Three electrons on a ring with a barrier

Three electrons (ħ = m = 1) move in the continuum on a ring of circumference 16, with −8 ≤ x ≤ 8, in the potential v(x) = 0.2χ[−0.5, 0.5], where χ is 1 on its interval and 0 elsewhere. They have the softened Coulomb repulsion w(r) = 1/√(r² + 1) along the chord r = (16/π)|sin(πΔx/16)|. E is the lowest doublet without flux. What does a flux Φ of half a quantum do?

Bounds, including those on w and one-electron levels, are rounded outwards (lower ones down, upper ones up). Gaps come from the printed numbers.

The lowest one-electron levels are:
Φ | orbital | free wavenumber | energy to first order in v | certified at least
0 | 1 | 0 | 0 + 0.013 | 0.008
0 | 2, 3 | ±(1/8)π | 0.077 + 0.012 ± 0.012 | 0.077, 0.100
0 | 4, 5 | ±(1/4)π | 0.308 + 0.013 ± 0.011 | 0.309, 0.332
½ | 1, 2 | ±(1/16)π | 0.019 + 0.013 ± 0.012 | 0.019, 0.038
½ | 3, 4 | ±(3/16)π | 0.173 + 0.013 ± 0.012 | 0.174, 0.197
Dropping w gives E ≥ 2 × 0.008 + 0.077 = 0.093, and w ≥ w(16/π) ≥ 0.192 for each of three pairs raises that to 0.669.

A preliminary trial state gives E ≤ 0.96. Bazley's inequality w ≥ P[P(w + c)⁻¹P]⁻¹P − c holds for any projection P and shift c > 0. If P keeps the orbital products with energy under the cutoff 0.96 + 3c, all others stay at or above 0.96, and a finite matrix gives the bound. Projected singly, the pairs in the orbitals (1,1,2), even or odd under exchange, would trade means for harmonic means:
pair | number | ⟨w⟩ | 1/⟨1/(w + 0.2)⟩ − 0.2
(1,1) even | 1 | 0.388 | 0.322
(1,2) odd | 1.5 | 0.377 − 0.141 ≈ 0.236 | 0.228
(1,2) even | 0.5 | 0.377 + 0.141 ≈ 0.518 | 0.439
First order is about 0.093 + 0.388 + 1.5 × 0.236 + 0.5 × 0.518 ≈ 1.094. The cutoff 1.56 keeps 122 doublets and gives 0.949. The best trial state's main configurations in the first eight orbitals have these uncertified weights.
orbitals | energy | in that matrix's lowest state | in the best trial state
(1,1,2) | 2 × 0.008 + 0.077 = 0.093 | 0.6835 | 0.6815
(2,3,3) | 0.077 + 2 × 0.100 = 0.277 | 0.1398 | 0.1399
(1,2,5) | 0.008 + 0.077 + 0.332 = 0.417 | 0.0512 | 0.0516
(1,3,4) | 0.008 + 0.100 + 0.309 = 0.417 | 0.0503 | 0.0508
(1,2,3) | 0.008 + 0.077 + 0.100 = 0.185 | 0.0437 | 0.0437
(1,1,4) | 2 × 0.008 + 0.309 = 0.325 | 0.0087 | 0.0088
(3,4,5) | 0.100 + 0.309 + 0.332 = 0.741 | 0.0053 | 0.0054
all others | – | 0.0175 | 0.0183

Rayleigh–Ritz gives upper bounds, and gaps are relative to w's effect, 0.857.
c | cutoff | states | lower | upper | gap | time
0.2 | 1.56 | 122 | 0.94967 | 0.95033 | 0.077% | 40 ms
0.7 | 3.06 | 338 | 0.95004 | 0.95016 | 0.014% | 0.10 s
2 | 6.96 | 1192 | 0.9501153 | 0.9501214 | 0.00071% | 1.6 s
So 0.9501153 ≤ E ≤ 0.9501214. The trial state has ⟨Σw⟩ ≈ 0.776 and largest natural occupations 1.550, 0.943, 0.385, 0.066.

The same method encloses the other states.
state | bound without w | main orbitals and weight | lower | upper | minus E
lowest quartet at Φ = 0 | 0.185 | (1,2,3), 97% | 0.9468104 | 0.9468128 | [−0.0033110, −0.0033025]
lowest doublet at Φ = ½ | 0.076 | (1,1,2), 67% | 0.9332660 | 0.9332722 | [−0.0168554, −0.0168431]
lowest quartet at Φ = ½ | 0.231 | (1,2,3), 97% | 0.9905026 | 0.9905046 | [0.0403812, 0.0403893]
The flux lowers the ground state by between 0.0135382 and 0.0135468. The ground state is a quartet at Φ = 0 and a doublet at Φ = ½.

Other repulsions give:
w | ground state at Φ = 0 | at Φ = ½ | shift
0.1/√(r² + 1) | doublet [0.19185, 0.19187] | doublet [0.17565, 0.17567] | [−0.01622, −0.01618]
0.25/√(r² + 1) | doublet [0.33121, 0.33123] | doublet [0.31528, 0.31530] | [−0.01595, −0.01591]
0.5/√(r² + 1) | doublet [0.54847, 0.54855] | doublet [0.53235, 0.53242] | [−0.01620, −0.01605]
1.5/√(r² + 1) | quartet [1.31746, 1.31748] | doublet [1.31356, 1.31360] | [−0.00392, −0.00386]